Anticommuting sets for the Majorana–Hubbard model on a graph of six sites and seven bonds

The γᵢ are Hermitian, with γᵢγⱼ + γⱼγᵢ = 2δᵢⱼ, and act on 8 states, of both fermion parities. A string is a Hermitian product such as iγ₁γ₂, and squares to 1. Enclose the lowest eigenvalue E₀ of
  (a) H = −iγ₁γ₂ + 3iγ₁γ₃ + 3iγ₂γ₃ + iγ₃γ₄ + 3iγ₃γ₅ + 3iγ₃γ₆ − iγ₅γ₆ + 3γ₁γ₂γ₃γ₄ + γ₂γ₃γ₅γ₆
  (b) H = 3iγ₁γ₂ + 3iγ₁γ₃ + 3iγ₂γ₃ + 3iγ₃γ₄ + 3iγ₃γ₅ + 3iγ₃γ₆ + 3iγ₅γ₆ + γ₁γ₂γ₃γ₅

Bounds are rounded outwards (lower ones down, upper ones up). Percentages come from the rounded numbers as printed.

(a) Giving each term its own lowest eigenvalue, E₀ ≥ −19. These terms anticommute:
  iγ₁γ₂ with iγ₁γ₃, iγ₂γ₃, γ₂γ₃γ₅γ₆
  iγ₁γ₃ with iγ₂γ₃, iγ₃γ₄, iγ₃γ₅, iγ₃γ₆, γ₂γ₃γ₅γ₆
  iγ₂γ₃ with iγ₃γ₄, iγ₃γ₅, iγ₃γ₆
  iγ₃γ₄ with iγ₃γ₅, iγ₃γ₆, γ₂γ₃γ₅γ₆
  iγ₃γ₅ with iγ₃γ₆, iγ₅γ₆, γ₁γ₂γ₃γ₄
  iγ₃γ₆ with iγ₅γ₆, γ₁γ₂γ₃γ₄
A sum Σ aP of mutually anticommuting strings squares to Σ a², so it is at least −√(Σ a²). Splitting the terms into such groups,
  −iγ₁γ₂ + γ₂γ₃γ₅γ₆ ≥ −√(1 + 1) = −√2
  3iγ₁γ₃ + 3iγ₂γ₃ + iγ₃γ₄ + 3iγ₃γ₅ + 3iγ₃γ₆ ≥ −√(9 + 9 + 1 + 9 + 9) = −√37
  3γ₁γ₂γ₃γ₄ − iγ₅γ₆ ≥ −4 (term by term)
and E₀ ≥ −4 − √2 − √37 ≥ −11.4970.

Putting a = ⟨P⟩ gives Σ⟨P⟩² ≤ 1 on any such set. These inequalities can be added with weights, even where the sets overlap. The weighted sets
  1 × {iγ₁γ₂, iγ₁γ₃, iγ₂γ₃}
  11 × {iγ₁γ₃, iγ₂γ₃, iγ₃γ₄, iγ₃γ₅, iγ₃γ₆}
  9 × {iγ₃γ₅, iγ₃γ₆, γ₁γ₂γ₃γ₄}
  3 × {iγ₃γ₅, iγ₃γ₆, iγ₅γ₆}
  4 × {iγ₁γ₂, iγ₁γ₃, γ₂γ₃γ₅γ₆}
add up to 5⟨iγ₁γ₂⟩² + 16⟨iγ₁γ₃⟩² + 12⟨iγ₂γ₃⟩² + 11⟨iγ₃γ₄⟩² + 23⟨iγ₃γ₅⟩² + 23⟨iγ₃γ₆⟩² + 3⟨iγ₅γ₆⟩² + 9⟨γ₁γ₂γ₃γ₄⟩² + 4⟨γ₂γ₃γ₅γ₆⟩² ≤ 28. By Cauchy–Schwarz, with each squared coupling divided by its coefficient in that sum,
  ⟨H⟩² ≤ 28·(1/5 + 9/16 + 9/12 + 1/11 + 9/23 + 9/23 + 1/3 + 9/9 + 1/4) = 1687133/15180,
so E₀ ≥ −10.5424.

For an upper bound, start from the state with iγ₁γ₃ = −1, iγ₂γ₄ = iγ₅γ₆ = 1. With c = cos θ and s = sin θ, U = exp(iθG/2) has U†PU = cP + i·sPG if P anticommutes with G. Apply U in turn for
  G = iγ₁γ₅, c₁ = 12/13, s₁ = −5/13
  G = iγ₁γ₆, c₂ = 12/13, s₂ = −5/13
  G = γ₁γ₂γ₅γ₆, c₃ = 12/13, s₃ = −5/13
Only products of the fixed strings have nonzero means in the starting state, so ⟨iγ₁γ₂⟩ = ⟨iγ₃γ₄⟩ = 0, ⟨iγ₁γ₃⟩ = −c₁c₂c₃ = −1728/2197, ⟨iγ₂γ₃⟩ = s₃ = −5/13, ⟨iγ₃γ₅⟩ = s₁c₃ = −60/169, ⟨iγ₃γ₆⟩ = c₁s₂c₃ = −720/2197, ⟨iγ₅γ₆⟩ = c₁c₂ = 144/169, ⟨γ₁γ₂γ₃γ₄⟩ = −c₁c₂ = −144/169, ⟨γ₂γ₃γ₅γ₆⟩ = −c₁c₂s₃ = 720/2197. This gives ⟨H⟩ = 3·(−1728/2197) + 3·(−5/13) + 3·(−60/169) + 3·(−720/2197) − 144/169 + 3·(−144/169) + 720/2197 ≤ −8.6422.

Hence −10.5424 ≤ E₀ ≤ −8.6422, a gap of 22% of the trial energy's depth below the spectrum's mean (at 0). Numerically (uncertified) E₀ ≈ −8.7121, so the lower bound has 96% of the slack. In the numerical ground state the sets have Σ⟨P⟩² ≈ 0.77, 1.00, 0.97, 0.97, 0.77. Equality in the bound would need, among other things, ⟨γ₂γ₃γ₅γ₆⟩ ≈ −0.66, ⟨iγ₂γ₃⟩ ≈ −0.66 and ⟨iγ₁γ₂⟩ ≈ 0.53, where that state has 0.45, −0.45 and 0.13.

(b) Term by term, E₀ ≥ −22. These terms anticommute:
  iγ₁γ₂ with iγ₁γ₃, iγ₂γ₃
  iγ₁γ₃ with iγ₂γ₃, iγ₃γ₄, iγ₃γ₅, iγ₃γ₆
  iγ₂γ₃ with iγ₃γ₄, iγ₃γ₅, iγ₃γ₆
  iγ₃γ₄ with iγ₃γ₅, iγ₃γ₆, γ₁γ₂γ₃γ₅
  iγ₃γ₅ with iγ₃γ₆, iγ₅γ₆
  iγ₃γ₆ with iγ₅γ₆, γ₁γ₂γ₃γ₅
  iγ₅γ₆ with γ₁γ₂γ₃γ₅
Grouping the terms,
  3iγ₁γ₃ + 3iγ₂γ₃ + 3iγ₃γ₄ + 3iγ₃γ₅ + 3iγ₃γ₆ ≥ −√(9 + 9 + 9 + 9 + 9) = −3√5
  γ₁γ₂γ₃γ₅ + 3iγ₅γ₆ ≥ −√(1 + 9) = −√10
  3iγ₁γ₂ ≥ −3
and E₀ ≥ −3 − 3√5 − √10 ≥ −12.8705.

The weighted sets
  3 × {iγ₁γ₂, iγ₁γ₃, iγ₂γ₃}
  4 × {iγ₁γ₃, iγ₂γ₃, iγ₃γ₄, iγ₃γ₅, iγ₃γ₆}
  1 × {iγ₃γ₅, iγ₃γ₆, iγ₅γ₆}
  2 × {iγ₃γ₆, iγ₅γ₆, γ₁γ₂γ₃γ₅}
add up to 3⟨iγ₁γ₂⟩² + 7⟨iγ₁γ₃⟩² + 7⟨iγ₂γ₃⟩² + 4⟨iγ₃γ₄⟩² + 5⟨iγ₃γ₅⟩² + 7⟨iγ₃γ₆⟩² + 3⟨iγ₅γ₆⟩² + 2⟨γ₁γ₂γ₃γ₅⟩² ≤ 10. By Cauchy–Schwarz,
  ⟨H⟩² ≤ 10·(9/3 + 9/7 + 9/7 + 9/4 + 9/5 + 9/7 + 9/3 + 1/2) = 2017/14,
so E₀ ≥ −12.0030.

For an upper bound, start from the state with iγ₁γ₂ = iγ₃γ₄ = iγ₅γ₆ = −1. Apply U in turn for
  G = iγ₃γ₆, c₁ = 4/5, s₁ = 3/5
  G = iγ₁γ₃, c₂ = 12/13, s₂ = −5/13
  G = iγ₃γ₅, c₃ = 15/17, s₃ = −8/17
  G = iγ₁γ₄, c₄ = 24/25, s₄ = 7/25
Then ⟨iγ₁γ₂⟩ = −c₂c₄ = −288/325, ⟨iγ₁γ₃⟩ = −s₁s₂s₃c₄ − c₁c₂c₃s₄ = −1584/5525, ⟨iγ₂γ₃⟩ = s₂c₃ = −75/221, ⟨iγ₃γ₄⟩ = −c₁c₂c₃c₄ + s₁s₂s₃s₄ = −3288/5525, ⟨iγ₃γ₅⟩ = −s₁c₂ = −36/65, ⟨iγ₃γ₆⟩ = c₁s₃ = −32/85, ⟨iγ₅γ₆⟩ = −c₁c₃ = −12/17, ⟨γ₁γ₂γ₃γ₅⟩ = −s₁c₄ = −72/125. This gives ⟨H⟩ = 3·(−288/325) + 3·(−1584/5525) + 3·(−75/221) + 3·(−3288/5525) + 3·(−36/65) + 3·(−32/85) + 3·(−12/17) − 72/125 ≤ −11.8065.

Hence −12.0030 ≤ E₀ ≤ −11.8065, a gap of 1.7% of the trial energy's depth below the spectrum's mean (at 0). Numerically E₀ ≈ −11.9093, so the upper bound has 52% of the slack. In the ground state the sets have Σ⟨P⟩² ≈ 0.99, 1.00, 0.95, 0.99. Equality in the bound would need, among other things, ⟨iγ₃γ₅⟩ ≈ −0.50, ⟨iγ₅γ₆⟩ ≈ −0.83 and ⟨iγ₃γ₆⟩ ≈ −0.36, where that state has −0.45, −0.80 and −0.34.